Is there a gap in a qubit chain with the move 011 ↔ 110?

Each site of an infinite chain has the states |0⟩, |1⟩, and H = Σhᵢ, where hᵢ acts on 3 consecutive sites as 2P₁ + P₂, with orthogonal projectors on
P₁: 3|011⟩ − 2|110⟩
P₂: the span of |000⟩, |100⟩
Bound Δ, the infimum of the positive spectrum over all finite defects and domain walls between zero-energy states.

All bounds are rounded outwards (lower ones down, upper ones up). The percentage width comes from the printed bounds, as does the percentage after “at least”, which is rounded down.

The moves conserve the count N(1). Up to period 3, the repeating patterns on which no term acts are 1 and 01.

Upper bounds. H maps a finite defect in such patterns only to other shapes and positions of it, and any positive level among these is at least Δ (z is the Bloch phase per step, tried at ±1). A search of hundreds of defects for low levels gave this example:
- …111 0 111… only hops, in steps of 2. On it 13H = 26 − 12z − 12z⁻¹. At z = 1 this is 2/13.

On 4 sites, h₁+h₂ splits the strings on which it acts into connected classes:
0000 (and 1 more with this spectrum): 2
0001 (and 2 more with this spectrum): 1
0011 0110 1100: [[18,−12,0], [−12,26,−12], [0,−12,21]]/13, characteristic polynomial 169x³ − 845x² + 1104x − 324, eigenvalues 0.414, 1.50, 3.08
0111 1101 (and 1 more with this spectrum): [[18,−12], [−12,8]]/13, eigenvalues 0, 2

On 5 sites, h₁+h₂+h₃ has these classes:
00000 (and 1 more with this spectrum): 3
00001 (and 2 more with this spectrum): 2
00010 (and 4 more with this spectrum): 1
00011 00110 01100 11000: [[31,−12,0,0], [−12,26,−12,0], [0,−12,39,−12], [0,0,−12,34]]/13, characteristic polynomial (x − 2)(x − 3)(169x² − 845x + 622), eigenvalues (65 − 3√193)/26, 2, 3, (65 + 3√193)/26
00111 01101 11001: [[18,−12,0], [−12,26,−12], [0,−12,21]]/13, characteristic polynomial 169x³ − 845x² + 1104x − 324, eigenvalues 0.414, 1.50, 3.08
01011 01110 11010 (and 1 more with this spectrum): [[18,−12,0], [−12,26,−12], [0,−12,8]]/13, eigenvalues 0, 14/13, 38/13
10011 10110 11100: [[31,−12,0], [−12,26,−12], [0,−12,21]]/13, characteristic polynomial (x − 2)(169x² − 676x + 363), eigenvalues (26 − √313)/13, 2, (26 + √313)/13
10111 11101: [[18,−12], [−12,8]]/13, eigenvalues 0, 2

A short certificate, checked exactly, is M = 0.1{h₁,h₂} + 0.67{h₂,h₃} + 0.23{h₃,h₄} + 0.57{h₁,h₃} + 0.43{h₂,h₄} + {h₁,h₄} + ΣᵢΣ_P aᵢ(P) g(P) Pᵢ ≥ 0, where h = Σg(P) P:
projector | g | a₁, a₂, a₃, a₄ | g − Σa
P₁ | 2 | 0.48, 0.55, 0.58, 0.31 | 0.08
P₂ | 1 | 0.01, 0.1, 0.5, 0.31 | 0.08
The anticommutators have total weight 1 at each distance up to 3, as in H², and farther terms commute and have products ≥ 0. So the translates of M add up to at most H² − 0.08H, and Δ ≥ 0.08.

Lower bounds. Let εₘ be the least nonzero level of m consecutive terms with open ends. Terms more than 2 apart commute, so their products are ≥ 0, and ‖h‖ ≤ 2. Squaring the block and adding its translates, as Knabe did, then gives Δ ≥ (mεₘ − 2² × 2)/(m − 2), which no length below makes positive. More flexibly, a semidefinite program makes Σᵢⱼhᵢhⱼ/(m − |i − j|) − γΣhᵢ/m + Y⊗1 − 1⊗Y ≥ 0 on the block, where Y acts on the excited states of m − 1 terms, within each class of strings that they connect. Over all translates Y cancels and only distant products are missing, so H² ≥ γH and Δ ≥ γ.
m | largest matrix | εₘ ≥ | in the class of | unknowns in Y | γ | seconds
3 | 4 | 0.4135 | 00111 | 13 | 0.153846 | 0.06
4 | 6 | 0.3352 | 001011 | – | not run | 0.02
5 | 10 | 0.3352 | 0010111 | – | not run | 0.03
6 | 15 | 0.2891 | 00101011 | – | not run | 0.06
7 | 21 | 0.2891 | 001010111 | – | not run | 0.1
8 | 35 | 0.2593 | 0010101011 | – | not run | 0.3
9 | 56 | 0.2593 | 00101010111 | – | not run | 0.4

What mattered at m = 3. Each version of that inequality is limited by a worst block state (uncertified), whose products at distance 0, 1, … add up to about the best γ, in units of its energy. With Y = 0 it has 50, ≈0, 50% of its energy on successive terms (averaged over degenerate states), whereas Y forces equal shares.
version | % of its energy in the leading parts of h | products by distance | γ
Y = 0 | P₁: 100 | 2.000, ≈0, −2.769 | none
full | P₁: 100 | 2.000, ≈0, −1.846 | 0.153846

So 0.153846 ≤ Δ ≤ 2/13, a width of under 0.001% of the upper bound. The level ε₉ exceeds Δ by at least 68%.